Rydberg blockade on a king's graph with vacancies (20 atoms), at detuning Δ = 1

20 atoms sit on a square grid of spacing 1 (dots are empty):
  .  .  1  2  3  .
  .  4  5  6  7  8
  .  9  . 10  . 11
 12 13  .  . 14 15
 16 17  . 18 19 20
A radius of 1.6 blockades 41 pairs. No such pair may be doubly excited. In units of half the Rabi frequency, H = −Σ σˣᵢ − Δk on the allowed configurations, where k counts excited atoms and Δ = 1. Bound the lowest energy E₀.

Bounds, including those on Hψ/ψ, ⟨k⟩ and the cliques' levels, are rounded outwards (lower ones down, upper ones up). Widths come from the printed bounds.

Keeping the blockade only inside the cliques {1,2,5,6}, {3}, {4,9}, {7,8,11}, {10}, {12,13,16,17}, {14,15,19,20}, {18} enlarges the space, which can only lower the energy. Each clique is then a superatom whose drive grows as √size, with lowest level −(1 + √(1 + 4×4))/2 > −2.562, −(1 + √(1 + 4×3))/2 > −2.303, −(1 + √(1 + 4×2))/2 = −2 and −(1 + √(1 + 4×1))/2 > −1.619, so E₀ ≥ −3×2.562 − 2.303 − 2 − 3×1.619 = −16.846.

Off-diagonal elements are ≤ 0, so E₀ ≥ min Hψ/ψ for any ψ > 0 (Barta). The N(k) configurations with k excitations leave at most F(k) atoms free to be excited. Take ψ = 0.86ᵏ. Then Hψ/ψ (last column) is lowest for an excited set that leaves the most free:
k | N | such a set | its free atoms | F | −k/0.86 − k − 0.86F ≥
0 | 1 | {} | {1…20} | 20 | −17.2
1 | 20 | {18} | {1…13,15,16,17,20} | 17 | −16.79
2 | 149 | {18,20} | {1…13,16,17} | 15 | −17.23
3 | 517 | {11,18,20} | {1…6,9,10,12,13,16,17} | 12 | −16.81
4 | 860 | {3,11,18,20} | {1,4,5,9,10,12,13,16,17} | 9 | −16.4
5 | 674 | {3,10,11,18,20} | {1,4,9,12,13,16,17} | 7 | −16.84
6 | 266 | {1,3,10,11,18,20} | {9,12,13,16,17} | 5 | −17.28
7 | 47 | {1,3,9,10,11,18,20} | {16,17} | 2 | −16.86
8 | 2 | {1,3,9,10,11,16,18,20} | {} | 0 | −17.31
So this ψ gives E₀ ≥ −17.31. From above, ψ = 0.9ᵏ weights the rows by N×0.81ᵏ ≈ 1, 16.2, 97.8, 275, 370, 235, 75.1, 10.8, 0.371. The unrounded weights give ⟨k⟩ ≥ 3.903, so E₀ ≤ −(1 + 2/0.9)⟨k⟩ ≤ −12.57.

Now let ψ be any function of k. Barta gives E₀ ≥ −16.89 if every ratio r(k) = ψ(k+1)/ψ(k) has F(k)r(k) ≤ 16.89 − k − k/r(k−1). Rounding each down:
  r(0) = 16.89/20 → 0.844
  r(1) = (16.89 − 1 − 1/0.844)/17 → 0.865
  r(2) = (16.89 − 2 − 2/0.865)/15 → 0.838
  r(3) = (16.89 − 3 − 3/0.838)/12 → 0.859
  r(4) = (16.89 − 4 − 4/0.859)/9 → 0.914
  r(5) = (16.89 − 5 − 5/0.914)/7 → 0.917
  r(6) = (16.89 − 6 − 6/0.917)/5 → 0.869
  r(7) = (16.89 − 7 − 7/0.869)/2 → 0.917
and finally 16.89 − 8 − 8/0.917 ≈ 0.17 ≥ 0. This is a tridiagonal eigenproblem with squared off-diagonals (k+1)F(k) = 20, 34, 45, 48, 45, 42, 35, 16. Rayleigh's upper bound replaces F(k) by its mean (k+1)N(k+1)/N(k), giving 20, 2²×149/20 ≈ 29.8, 3²×517/149 ≈ 31.2, 4²×860/517 ≈ 26.6, 5²×674/860 ≈ 19.6, 6²×266/674 ≈ 14.2, 7²×47/266 ≈ 8.66, 8²×2/47 ≈ 2.72.

Barta's and Rayleigh's bounds, each optimized separately, with parameters counted after symmetry and widths relative to the 5.7546 that driving provably gains below −8:
  ψ(k), from the two tridiagonal eigenvalues (8 parameters): [−16.8827, −12.7049], 73%
  a factor per excited atom (18 parameters, 0.1 s): [−15.4400, −13.6940], 30%
  × a function of k (25 parameters, 0.1 s): [−14.8722, −13.7033], 20%
  × a factor per free atom (40 parameters, 0.3 s): [−13.9775, −13.7459], 4.0%
  × pair factors at distance 2 in the blockade graph (69 parameters, 1 s): [−13.9112, −13.7483], 2.8%
  eigenvector (all 2536 configurations): [−13.7547, −13.7546]

Elsewhere ψ(k) gives [−4.35, −4.00] at Δ = −4, [−12.32, −9.50] at Δ = 0, [−22.60, −17.99] at Δ = 2 and [−160.81, −160.13] at Δ = 20. For large Δ the ends approach −8Δ − 16/Δ and −8Δ − 2.72/Δ.